Weighted clusters for the transverse-field Ising antiferromagnet on the stacked trellis lattice, J = (1, 1, 1, 1), h = 2

Spins 1/2 with Pauli matrices X, Y, Z sit on the infinite stacked trellis lattice (identical layers directly above each other). Its 3D cell has two sites (A1, A2), and A1(1,0,0) is A1 shifted by (1,0,0) cells. Each cell's seven bonds form four symmetry classes:
class 1, J₁ = 1: A1–A1(1,0,0), A2–A2(1,0,0) (in a layer, making chains)
class 2, J₂ = 1: A1–A2, A1–A2(1,0,0) (in a layer, making chains)
class 3, J₃ = 1: A1–A2(0,1,0) (in a layer, making dimers)
class 4, J₄ = 1: A1–A1(0,0,1), A2–A2(0,0,1) (between layers, making chains)
H = Σ J ZᵢZⱼ − h Σ Xᵢ counts each bond once, with h = 2. Bound the ground-state energy per site, e.

Bounds are rounded outwards (lower ones down, upper ones up). Unless stated otherwise, gaps and percentages come from the printed numbers.

Let z₁, z₂, z₃, z₄ be the means of ⟨ZZ⟩ over each class and x that of ⟨X⟩ over the sites. Then e = z₁ + z₂ + 0.5 z₃ + z₄ − 2x. A site's X term anticommutes with its half of its bonds, of norm 3.5. Their squares add, so e ≥ −√(2² + 3.5²) ≥ −4.0312.

Any state bounds e from above. These repeat a unit along the given cell vectors, perhaps with commuting or disjoint gates on top, so that interval arithmetic can evaluate them on the infinite lattice.
optimized unit | repeated by | e ≤
four unentangled spins | (1,0,1) (1,0,−1) (0,1,0) | −2.9 + 10⁻⁶
four spins with 14 commuting gates exp(−iθSᶻSᶻ), one a bond, in local axes | (1,0,1) (1,0,−1) (0,1,0) | −2.9053
one 16-site cluster | (3,−1,0) (1,1,0) (0,0,2) | −2.9032
one 16-site cluster joined by four 4-site gates | (3,−1,0) (1,1,0) (0,0,2) | −2.9049

For Anderson's cluster bound, spread one cell's total couplings, 2 for z₁, 2 for z₂, 1 for z₃, 2 for z₄ and −4 for x, over the matching terms in a cluster, to make an operator W. Averaged over its symmetry copies, ⟨W⟩ = 2e in the ground state, so e ≥ λ/2 for its lowest eigenvalue λ. The weights can be tuned, and other terms added with weights that cancel over equivalent places, since neither changes that average. These are five of 38 clusters tried with tuned weights, each the best trade-off of bound and simplicity in its size range, except III, picked as a weaker contrast:
I, A1 with its seven neighbours: A1, A2(0,1,0), A2, A2(1,0,0), A1(1,0,0), A1(−1,0,0), A1(0,0,1), A1(0,0,−1)
II, A1 with its seven neighbours and two further sites: A1, A2(0,1,0), A2, A2(1,0,0), A1(1,0,0), A1(−1,0,0), A1(0,0,1), A1(0,0,−1), A2(1,1,0), A2(−1,1,0)
III, a square with two of its 18 neighbours and four further sites: A1, A1(1,0,0), A2(1,1,0), A2(0,1,0), A1(0,1,0), A2(1,0,0), A1(0,1,1), A1(0,1,−1), A2(1,0,1), A2(1,0,−1)
IV, a triangle with eight of its 13 neighbours: A1, A2, A2(1,0,0), A1(0,−1,0), A1(1,−1,0), A1(0,0,1), A1(0,0,−1), A2(0,0,1), A2(0,0,−1), A2(1,0,1), A2(1,0,−1)
V, a class-3 bond with its twelve neighbours: A1, A2(0,1,0), A1(1,0,0), A1(−1,0,0), A2(1,1,0), A2(−1,1,0), A2, A1(0,1,0), A2(1,0,0), A1(−1,1,0), A1(0,0,1), A1(0,0,−1), A2(0,1,1), A2(0,1,−1)

The table has certified lower bounds on e, with the number of free weights in brackets. The gap is from a row's best bound to the best trial state's energy, relative to that energy's magnitude, 2.9053.
cluster | sites | bonds by class | equal weights | tuned weights | added pair terms | added three-site terms | gap | seconds
I | 8 | 3+4+1+2 | −3.1887 | −2.9463 (6) | −2.9434 (10) | −2.9268 (24) | 0.74% | 0.9
II | 10 | 5+4+3+2 | −3.1468 | −2.9348 (9) | −2.9279 (26) | −2.9142 (101) | 0.31% | 13
III | 10 | 2+4+2+4 | −3.1379 | −3.0356 (2) | −3.0355 (5) | −3.0355 (12) | 4.5% | 0.6
IV | 11 | 4+6+2+6 | −3.0809 | −2.9371 (8) | −2.9345 (22) | −2.9238 (105) | 0.64% | 24
V | 14 | 6+8+5+4 | −3.1416 | −2.9290 (7) | −2.9220 (18) | not run | 0.57% | 24
On II, tuned weights close 88% of the gap from −3.1468, added pair terms 2.9% and added three-site terms 5.7%. The 8 sites of I beat the 10 of III by 0.1087.

Number the sites of II from 1 to 10. Each row's terms share its weight evenly.
for | terms | equal weight | mean in a ground state of that W | tuned weight
z₁ | 1–5, 1–6 | 0.8 | −0.641 | 2.14
z₁ | 2–9, 2–10 | 0.8 | −0.711 | −0.15
z₁ | 3–4 | 0.4 | −0.447 | 0.01
z₂ | 1–3, 1–4 | 1 | −0.093 | 1.02
z₂ | 3–6, 4–5 | 1 | −0.168 | 0.98
z₃ | 1–2 | 1/3 | −0.855 | 0.57
z₃ | 5–9, 6–10 | 2/3 | −0.608 | 0.43
z₄ | 1–7, 1–8 | 2 | −0.905 | 2
x | 1 | −0.4 | 0.188 | −2.04
x | 2 | −0.4 | 0.450 | −0.17
x | 3, 4 | −0.8 | 0.838 | 0
x | 5, 6 | −0.8 | 0.661 | −0.89
x | 7, 8 | −0.8 | 0.404 | −0.82
x | 9, 10 | −0.8 | 0.618 | −0.08
Equal weights let x be 0.188 on site 1 but 0.838 on the equivalent site 3. Tuning gives these two terms the weights −2.0 and 0, and both means become 0.462 in a mixture of the tuned W's lowest states. With these rounded weights, interval Cholesky factorization proves W ≥ −5.8698, so e ≥ −2.9349. The table's −2.9348 comes from a separate certificate, with the weights tuned to seven decimals.

That optimum still tells apart operators that the lattice makes equivalent. Added terms equalize the sets (a), (b) and (c) in turn, each the best of up to four tried, using four of the 17 further free weights.
set | added terms | mean just before its turn | weight
(a) | Y₁Y₂ | 0.042 | −0.126
(a) | Y₅Y₉, Y₆Y₁₀ | 0.104 | 0.126
(b) | Y₁Y₅, Y₁Y₆ | 0.065 | 0.071
(b) | Y₂Y₉, Y₂Y₁₀ | 0.016 | −0.075
(b) | Y₃Y₄ | 0.534 | 0.004
(c) | Y₁Y₃, Y₁Y₄ | 0.023 | −0.091
(c) | Y₄Y₅, Y₃Y₆ | 0.070 | 0.091
The 14 earlier weights are now 2.245, −0.272, 0.027, 1.021, 0.979, 0.327, 0.673, 2, −1.954, −0.014, −0.025, −1.06, −0.808, −0.139. With this rounding, W ≥ −5.8605, so e ≥ −2.9303, a gain of 0.0046. With unrounded weights, the three steps bring 53%, 24% and 23% of the gain. The table's −2.9279 comes from a separate certificate, with all 26 free weights tuned to seven decimals.

The best lower bound is the table's entry for II with added three-site terms, whose certificate isn't printed. So −2.9142 ≤ e ≤ −2.9053, which is 0.0053 to 0.0142 below the unentangled state's −2.9. Diagonalizing 16 sites with periods (2,0,−2) (1,1,1) (1,−1,1) gives an uncertified −2.9056.
uncertified mean | optimum of cluster II | best trial state | difference × coefficient in e
z₁ | −0.8072 | −0.8323 | −0.0251
z₂ | −0.0139 | −0.0029 | 0.0110
z₃ | −0.8116 | −0.8324 | −0.0104
z₄ | −0.8118 | −0.8324 | −0.0206
x | 0.4377 | 0.4108 | 0.0538
The last column adds up to 0.0087, which differs from cluster II's gap of 0.0089 owing to rounding.

Retuning cluster II, without added terms, at other values of h gives these bounds, beside some of its uncertified means:
h | e ≥ | x
0.5 | −2.5260 | 0.10
1 | −2.6045 | 0.21
1.5 | −2.7386 | 0.33
2.5 | −3.2052 | 0.62
3 | −3.5499 | 0.75
4 | −4.3652 | 0.87
Used as a trial state at another h, the original ground state has energy e + (−x)(h − 2), which can't be below that row's bound. Since e ≤ −2.9053, h = 2.5 gives x ≤ (−3.2052 + 2.9053)/(−0.5) ≤ 0.600 and h = 1.5 gives x ≥ (−2.7386 + 2.9053)/0.5 ≥ 0.333.